Weighted Anderson clusters for a spin-(1, ½, 1) Heisenberg strip with three sites and three triangles per cell

Each cell n ∈ ℤ has spins aₙ, bₙ and cₙ of lengths 1, ½ and 1 (ħ = 1), and

H = Σₙ [aₙ·bₙ + bₙ·cₙ + aₙ·cₙ + aₙ·aₙ₊₁ + cₙ·cₙ₊₁ − 1.5 cₙ·aₙ₊₁].

Bound the ground-state energy per cell, e, by sharing each coupling among its copies in a finite cluster, equally and then optimally.

Gaps come from the printed, rounded bounds.

If the translates of K add up to H, then e is at least K's lowest level. All bounds are verified and rounded outwards. On the consecutive sites c₁, a₂, b₂, c₂, a₃ (written c₁…a₃), equal shares give

K = a₂·b₂ + b₂·c₂ + a₂·c₂ + a₂·a₃ + c₁·c₂ − (3/4) (c₁·a₂ + c₂·a₃).

The sectors of K begin at −6.175 for total spin ½ (9 multiplets), −5.399 for 3/2 (12), −3.772 for 5/2 (9), −1.151 for 7/2 (4) and 2.5 for 9/2 (1). So e ≥ −6.175.

On a₁…a₃, equal shares give

K = (1/2) (a₁·b₁ + a₂·b₂ + b₁·c₁ + b₂·c₂ + a₁·c₁ + a₂·c₂ + a₁·a₂ + a₂·a₃) + c₁·c₂ − (3/4) (c₁·a₂ + c₂·a₃).

The lowest sectors of K begin at −5.864 for total spin 0 (21 multiplets), −5.800 for 1 (51), −5.604 for 2 (55) and −4.373 for 3 (39). So e ≥ −5.864.

The lowest multiplet has ⟨a₁·b₁⟩ = −0.93 and ⟨a₂·b₂⟩ = 0.48; ⟨b₁·c₁⟩ = 0.41 and ⟨b₂·c₂⟩ = −0.74; ⟨a₁·c₁⟩ = −1.159 and ⟨a₂·c₂⟩ = −1.203; ⟨a₁·a₂⟩ = −1.22 and ⟨a₂·a₃⟩ = −1.46; ⟨c₁·a₂⟩ = 0.973 and ⟨c₂·a₃⟩ = 0.968. To first order, moving part of a positive coupling to a copy with a higher mean, or of a negative coupling to a copy with a lower mean, raises the level, though the joint optimum need not follow this for every copy. Optimizing and rounding gives

K = 0.2 a₁·b₁ + 0.8 a₂·b₂ + 0.3 b₁·c₁ + 0.7 b₂·c₂ + 0.4 a₁·c₁ + 0.6 a₂·c₂ + 0.5 a₁·a₂ + 0.5 a₂·a₃ + c₁·c₂ − 0.7 c₁·a₂ − 0.8 c₂·a₃.

The lowest sectors of K begin at −5.693 for total spin 0, −5.7362 for 1, −5.729 for 2 and −4.504 for 3. So e ≥ −5.737. This cluster's −5.736 in the table below uses the shares before rounding.

Matrix-product states of bond dimension χ give e ≤ −4.904 (χ = 2), −5.205 (χ = 4), −5.256 (χ = 8), −5.273 (χ = 16), −5.288 (χ = 32) and −5.292 (χ = 48). For 9 of the 14 clusters tried, picked by their results, the table has the lower bound with equal shares, that level's total spin, and the bound with optimized shares. A gap is the distance to −5.292 as a fraction of |e| ≈ 5.292.

cluster | spins | states | equal shares | total spin | gap | optimized | gap | time
c₁…a₃ | 5 | 162 | −6.175 | ½ | 17% | −6.175 | 17% | 0.01 s
b₁…a₃ | 6 | 324 | −6.504 | 1 | 23% | −6.175 | 17% | 0.02 s
a₁…a₃ | 7 | 972 | −5.864 | 0 | 11% | −5.736 | 8.4% | 0.07 s
a₁…b₃ | 8 | 1944 | −6.091 | ½ | 15% | −5.736 | 8.4% | 0.1 s
b₁…c₃ | 8 | 1944 | −6.091 | ½ | 15% | −5.736 | 8.4% | 0.1 s
c₁…a₄ | 8 | 2916 | −5.602 | 1 | 5.9% | −5.491 | 3.8% | 0.2 s
b₁…a₄ | 9 | 5832 | −5.893 | 3/2 | 11% | −5.491 | 3.8% | 0.3 s
a₁…a₄ | 10 | 17496 | −5.587 | ½ | 5.6% | −5.478 | 3.5% | 2 s
c₁…c₄ | 10 | 17496 | −5.587 | ½ | 5.6% | −5.478 | 3.5% | 2 s

So −5.478 ≤ e ≤ −5.292. The lower bound comes from the row a₁…a₄, by a separate certificate that is not printed. Optimized, c₁…a₄ already beats the −5.587 of ten spins with equal shares. On c₁…a₄ optimizing gains 0.111. With the rest kept equal, reweighting aₙ·bₙ, bₙ·cₙ, aₙ·cₙ, aₙ·aₙ₊₁ and cₙ·cₙ₊₁ alone recovers 92% of the unrounded gain; cₙ·aₙ₊₁ alone, 0.5% (separate gains need not add up).

On c₁…c₄, the rounded shares below, listed from left to right, prove e ≥ −5.481. This cluster's −5.478 in the table above uses the shares before rounding. At the optimum, some state of the lowest level gives all copies of a term one mean. The means are uncertified.

term | copies' means at equal shares | new shares | common mean at the optimum | trial state
aₙ·bₙ | −0.77, 0.14, 0.13 | 0.35, 0.6, 0.05 | −0.225 | −0.304
bₙ·cₙ | 0.46, −0.44, −0.50 | 0.43, 0.52, 0.05 | −0.046 | 0.054
aₙ·cₙ | −1.24, −1.13, −1.30 | 0.39, 0.6, 0.01 | −1.228 | −1.220
aₙ·aₙ₊₁ | −1.27, −1.35 | 0.52, 0.48 | −1.279 | −1.182
cₙ·cₙ₊₁ | −1.39, −1.16, −1.32 | 0.38, 0.47, 0.15 | −1.272 | −1.212
cₙ·aₙ₊₁ | 0.97, 0.95, 0.96 | −0.28, −0.88, −0.34 | 0.952 | 0.953

With coupling J on cₙ·aₙ₊₁, the cluster a₁…a₃ has these rounded best shares. The upper bounds use χ ≤ 16.

J | equal-share bound | shares of aₙ·bₙ | bₙ·cₙ | aₙ·cₙ | aₙ·aₙ₊₁ | cₙ·aₙ₊₁ | e ≥ | e ≤
−0.375 | −4.808 | 0.15, 0.85 | 0.25, 0.75 | 0.35, 0.65 | 0.5, 0.5 | −0.05, −0.325 | −4.754 | −4.24299
−0.75 | −5.145 | 0.15, 0.85 | 0.2, 0.8 | 0.35, 0.65 | 0.5, 0.5 | −0.25, −0.5 | −5.060 | −4.574
−2.25 | −6.597 | 0.2, 0.8 | 0.3, 0.7 | 0.4, 0.6 | 0.5, 0.5 | −1.1, −1.15 | −6.450 | −5.997
−3 | −7.336 | 0.25, 0.75 | 0.35, 0.65 | 0.4, 0.6 | 0.5, 0.5 | −1.5, −1.5 | −7.176 | −6.731